Replacing the long-range repulsion in 1,4-naphthoquinodimethane by a short-range lower bound

The molecule is C₁₂H₁₀, with the SMILES C=C1C=CC(=C)C2=CC=CC=C12. Its 12 carbons, numbered in that order, have one π orbital each, and the 13 bonds are 1–2–3–4–5–6, 7–8–9–10–11–12, 2–12, 5–7 and 7–12. The Hamiltonian is H = −Σ tᵢⱼhᵢⱼ + U Σ nᵢ↑nᵢ↓ + Σ Vᵢⱼ(nᵢ − 1)(nⱼ − 1), where hᵢⱼ = Σσ (c†ᵢσ cⱼσ + h.c.) hops along a bond. The hopping tᵢⱼ is 2.6 eV on 1–2, 3–4 and 5–6, 2.2 eV on 2–3, 2–12, 4–5 and 5–7, and 2.4 eV on the other bonds, with U = 11.26 eV. The geometry is idealized as flat, with bonds of 1.4 Å, regular rings and radial bonds from the rings. The last sum has each pair of atoms once. At r Å apart, Vᵢⱼ is Ohno's form U/√(1 + (Ur/14.4)²) rounded to 0.01 eV, which at the shortest distances gives 7.59 eV at 1.40 Å, 5.25 eV at 2.425 Å and 4.68 eV at 2.80 Å.

E₀ is the lowest energy of this finite Pariser–Parr–Pople model with 12 π electrons. How much of the repulsion can a short-range model keep, while staying below it as an operator?

Bounds are rounded outwards (lower ones down, upper ones up), and the uniform repulsion W is rounded down. Errors come from the printed numbers.

Up to one-body terms the repulsion is ½Σᵢⱼ Vᵢⱼnᵢnⱼ, with Vᵢᵢ = U. Its rows for inequivalent atoms are:
atom 1: 11.26, 7.59, 5.25, 3.67, 3.28, 2.51, 3.67, 2.87, 2.77, 3.28, 4.68, 5.25
atom 2: 7.59, 11.26, 7.59, 5.25, 4.68, 3.28, 5.25, 3.67, 3.28, 3.67, 5.25, 7.59
atom 3: 5.25, 7.59, 11.26, 7.59, 5.25, 3.67, 4.68, 3.28, 2.77, 2.87, 3.67, 5.25
atom 7: 3.67, 5.25, 4.68, 5.25, 7.59, 5.25, 11.26, 7.59, 5.25, 4.68, 5.25, 7.59
atom 8: 2.87, 3.67, 3.28, 3.67, 5.25, 4.68, 7.59, 11.26, 7.59, 5.25, 4.68, 5.25
atom 9: 2.77, 3.28, 2.77, 2.87, 3.67, 3.28, 5.25, 7.59, 11.26, 7.59, 5.25, 4.68

Put xᵢ = nᵢ − 1, so that Σxᵢ = 0; all eigenvalues below are on such neutral vectors. If V − W is positive semidefinite on them, dropping ½x·(V − W)x can only lower the energy. This is Onsager's argument, and it leaves the repulsion W and a one-body potential. The simpler model's ground state, tried in the full H, also gives an upper bound. A uniform on-site W can be as large as V's least eigenvalue, 1.553 eV, whose charge pattern is (0.11, −0.35, 0.22, −0.22, 0.35, −0.11, −0.48, 0.25, −0.18, 0.18, −0.25, 0.48). With W = 1.55 eV, the dropped term's mean in H's numerical ground state is spread over V's eigenvectors as follows.

eigenvalue v | ⟨x²⟩ along it | ½(v − 1.55)⟨x²⟩
1.553 | 0.8029 | 0.001
2.168 | 0.7372 | 0.228
2.258 | 0.5853 | 0.207
2.959 | 0.5809 | 0.409
3.338 | 0.4963 | 0.444
4.083 | 0.5440 | 0.689
6.886 | 0.2353 | 0.628
7.174 | 0.2304 | 0.648
7.884 | 0.2070 | 0.656
14.983 | 0.1180 | 0.793
17.471 | 0.0590 | 0.470

A small semidefinite program then chooses, for each of three ranges, a W that is positive semidefinite on neutral vectors and makes that mean nearly least, and V − W ⪰ 0 is checked exactly after rounding. The table has one entry of each symmetry class where some W isn't 0.

atom or pair | V | W on-site | W up to one bond | W up to two bonds
1 | 11.26 | 5.31 | 4.88 | 6.37
2 | 11.26 | 0.14 | 3.34 | 5.21
3 | 11.26 | 2.67 | 4.42 | 5.41
7 | 11.26 | 1.25 | 3.42 | 4.73
8 | 11.26 | 1.64 | 4.26 | 5.18
9 | 11.26 | 2.01 | 4.83 | 7.30
1–2 | 7.59 | 0 | 0.79 | 2.52
2–3 | 7.59 | 0 | 0.90 | 2.18
2–12 | 7.59 | 0 | 0.98 | 1.89
3–4 | 7.59 | 0 | 1.51 | 1.86
7–8 | 7.59 | 0 | 1.06 | 1.57
7–12 | 7.59 | 0 | 0.76 | 1.63
8–9 | 7.59 | 0 | 1.47 | 2.84
9–10 | 7.59 | 0 | 1.61 | 3.76
1–3 | 5.25 | 0 | 0 | 1.08
1–12 | 5.25 | 0 | 0 | 0.43
2–4 | 5.25 | 0 | 0 | 0.22
2–7 | 5.25 | 0 | 0 | 0.42
2–11 | 5.25 | 0 | 0 | 0.21
3–12 | 5.25 | 0 | 0 | 0.32
7–9 | 5.25 | 0 | 0 | 0.32
7–11 | 5.25 | 0 | 0 | 0.11
8–10 | 5.25 | 0 | 0 | 0.89

Each interacting model's energy is certified by Barta's inequality in Lieb's cone of spin-reflection-positive states, in about 5.9 s. The best determinant found, which breaks spin symmetry with |n↑ − n↓| up to 0.23, gives −25.977 eV, which is 1.822 eV above the last row's upper bound. Errors are measured from that bound, as shares of this correlation energy.

W | largest eigenvalue of V − W | dropped term's mean in H's state | Σ⟨nᵢ↑nᵢ↓⟩ in the simpler model | E₀ ≥ | E₀ ≤ | lower bound's error
none (Hartree) | 17.47 | 8.734 | 3.00 | −38.265 | −25.766 | 574%
uniform on-site | 15.92 | 5.173 | 2.71 | −33.839 | −26.675 | 332%
on-site | 15.44 | 4.018 | 2.55 | −32.463 | −26.959 | 256%
up to one bond | 10.79 | 1.734 | 2.43 | −29.711 | −27.576 | 105%
up to two bonds | 6.50 | 0.855 | 2.36 | −28.710 | −27.734 | 50%
all of V | 0.00 | 0.000 | 2.30 | −27.800 | −27.799 | –

Cutting V off in the fluctuations x, while keeping the one-body potential, isn't safe. Taking U alone or U and the bonds' Vᵢⱼ as W leaves least eigenvalues of −9.71 and −11.70 eV in V − W, and gives energies of about −15.935 and −40.750 eV, the first of which is above E₀.